Ground-state bootstrap of coupled anharmonic modes

On the whole of ℝ², with ħ = 1, H = ½(p_x² + p_y²) + V and
  V = x⁴ + 2y² + 0.5y⁴ + x²y − 0.1xy².
Bound the ground energy E₀ on both sides.

Bounds, including derived ones, are rounded outwards (lower ones down, upper ones up). Widths, growth factors and percentages come from the printed numbers, and keep two significant digits.

The partial derivatives of V are
  V_x = 4x³ + 2xy − 0.1y²
  V_y = 2y³ + x² − 0.2xy + 4y
Stationarity, ⟨[H, O]⟩ = 0, gives
  O = xp_x: ⟨p_x²⟩ = 4⟨x⁴⟩ + 2⟨x²y⟩ − 0.1⟨xy²⟩
  O = yp_y: ⟨p_y²⟩ = 2⟨y⁴⟩ + ⟨x²y⟩ − 0.2⟨xy²⟩ + 4⟨y²⟩
  O = p_x: 4⟨x³⟩ + 2⟨xy⟩ − 0.1⟨y²⟩ = 0
  O = p_y: 2⟨y³⟩ + ⟨x²⟩ − 0.2⟨xy⟩ + 4⟨y⟩ = 0
So E₀ = ⟨ε⟩, with ε = 3x⁴ + 1.5y⁴ + 2.5x²y − 0.25xy² + 4y².

Every state has ⟨O†O⟩ ≥ 0, and the ground state also has ⟨O†[H, O]⟩ ≥ 0, as O cannot lower its energy. For O = ∂_x + W, with a polynomial W, these are ⟨P⟩ ≥ 0 and ⟨N⟩ ≥ 0, where
  P = xV_x + W² − W_x, N = ½V_xx − 2WV_x + 0.5|∇W|², and likewise in the other variables.

From below:
  O = ∂_x + 1.2x − 0.1y²: P₁ = 4x⁴ + 0.01y⁴ + 2x²y − 0.34xy² + 1.44x² − 1.2
  O = ∂_y + 2.1y + 0.5x² − 0.1y²: P₂ = 0.25x⁴ − 0.1x²y² + 2.01y⁴ + 3.1x²y − 0.2xy² − 0.42y³ + 8.41y² + 0.2y − 2.1
  ε − 0.5P₁ − 0.5P₂ = 0.875x⁴ + 0.05x²y² + 0.49y⁴ − 0.05x²y + 0.02xy² + 0.21y³ − 0.72x² − 0.205y² − 0.1y + 1.65
This equals 1.44 + vᵀGv, where the positive pivots of G's Gaussian elimination show that it is a sum of squares:
  v = (y², xy, x², y, 1), G = [0.49, 0, 0.01, 0.105, −0.15; 0, 0.03, 0, 0.01, 0; 0.01, 0, 0.875, −0.025, −0.36; 0.105, 0.01, −0.025, 0.095, −0.05; −0.15, 0, −0.36, −0.05, 0.21], pivots ≈ 0.49, 0.030, 0.87, 0.068, 0.0062
Hence E₀ ≥ 1.44.

From above:
  O = ∂_x + 2.7x: N₃ = −21.6x⁴ − 10.8x²y + 0.54xy² + 6x² + y + 3.645
  O = ∂_y + 2.4y: N₄ = −9.6y⁴ − 4.8x²y + 0.96xy² − 16.2y² − 0.1x + 4.88
  −ε − 0.18N₃ − 0.23N₄ − 0.03V_y = 0.888x⁴ + 0.708y⁴ + 0.548x²y − 0.068xy² − 0.06y³ − 1.11x² + 0.006xy − 0.274y² + 0.023x − 0.3y − 1.7785
This equals −2.2 + vᵀGv:
  v = (y², x², y, x, 1), G = [0.708, 0, −0.03, −0.034, −0.2; 0, 0.888, 0.274, 0, −0.56; −0.03, 0.274, 0.126, 0.003, −0.15; −0.034, 0, 0.003, 0.01, 0.0115; −0.2, −0.56, −0.15, 0.0115, 0.4215], pivots ≈ 0.71, 0.89, 0.040, 0.0083, 0.0065
Hence E₀ ≤ 2.2.

Give weight 1 to x and y and weight 2 to each momentum. Both conditions, for all O up to a total weight, and stationarity, for products of two such O, form a semidefinite program in the moments. Its least and greatest ⟨H⟩ bound E₀, and its duals are checked exactly. The width between the bounds is relative to the zero-point energy, E₀ − min V ≈ 1.73.

constraints | free moments | lower | upper | width | seconds
⟨V⟩ with position moments only | 14 | −0.0001 | none | — | 0.02
weight 2, without ⟨O†[H, O]⟩ ≥ 0 | 11 | 1.48 | none | — | 0.02
weight 2 (8 operators) | 17 | 1.48 | 2.15 | 0.39 | 0.03
weight 3 (16 operators) | 35 | 1.7320 | 1.760 | 0.016 | 0.08
weight 4 (30 operators) | 52 | 1.734283 | 1.73462 | 1.9×10⁻⁴ | 0.4
weight 5 (50 operators) | 85 | 1.73429321 | 1.73429384 | 3.6×10⁻⁷ | 2
weight 6 (80 operators) | 115 | 1.73429323 | 1.73429324 | 5.8×10⁻⁹ | 8

Trial states give E₀ ≤ 1.7394 (Hartree product) and E₀ ≤ 1.73429324 (44 oscillator states a variable). The bootstrap's upper bound passes the first at weight 4.

With constraints left out at weight 4, each bound's distance from the opposite end of the best interval, [1.73429323, 1.73429324], grows by the factor in brackets:

restriction | lower | upper
momenta appear in no product | 1.7273 (×680) | 2.10 (×1100)
no product of two momenta | 1.73419 (×10) | 1.73474 (×1.4)
⟨O†O⟩ only without momenta | 1.58 (×15000) | 1.761 (×82)
⟨O†[H, O]⟩ ≥ 0 only to weight 3, stationarity kept | 1.7320 (×220) | 1.759 (×76)
⟨O†O⟩ only to weight 3 | 1.7328 (×150) | 1.7419 (×23)

The same constraints bound other means. The further columns are uncertified.

mean of | certified at weight 4 | a loose optimum at weight 2, without ⟨O†[H, O]⟩ ≥ 0 | Hartree product state
x | [0.00779, 0.00828] | 0.0057 | 0.0075
y | [−0.05590, −0.05578] | −0.076 | −0.055
x² | [0.29345, 0.29400] | 0.41 | 0.29
y² | [0.22216, 0.22219] | 0.24 | 0.22
xy | [−0.001443, −0.001421] | −0.0020 | −0.00042
x⁴ | [0.23278, 0.23291] | 0.17 | 0.23
p_x² | [0.87768, 0.87814] | 0.61 | 0.88

The covariance of x and y is in [−0.001009, −0.000958], so they are anticorrelated. The variance of y is at least 0.219, so the dipole sum rule makes its polarizability at least 4 × 0.219² ≥ 0.191. A Gaussian with variances 0.28 and 0.22, centred at (0.01, −0.05), gives E₀ ≤ 1.7551, above the best upper bound by 1.2% of the zero-point energy.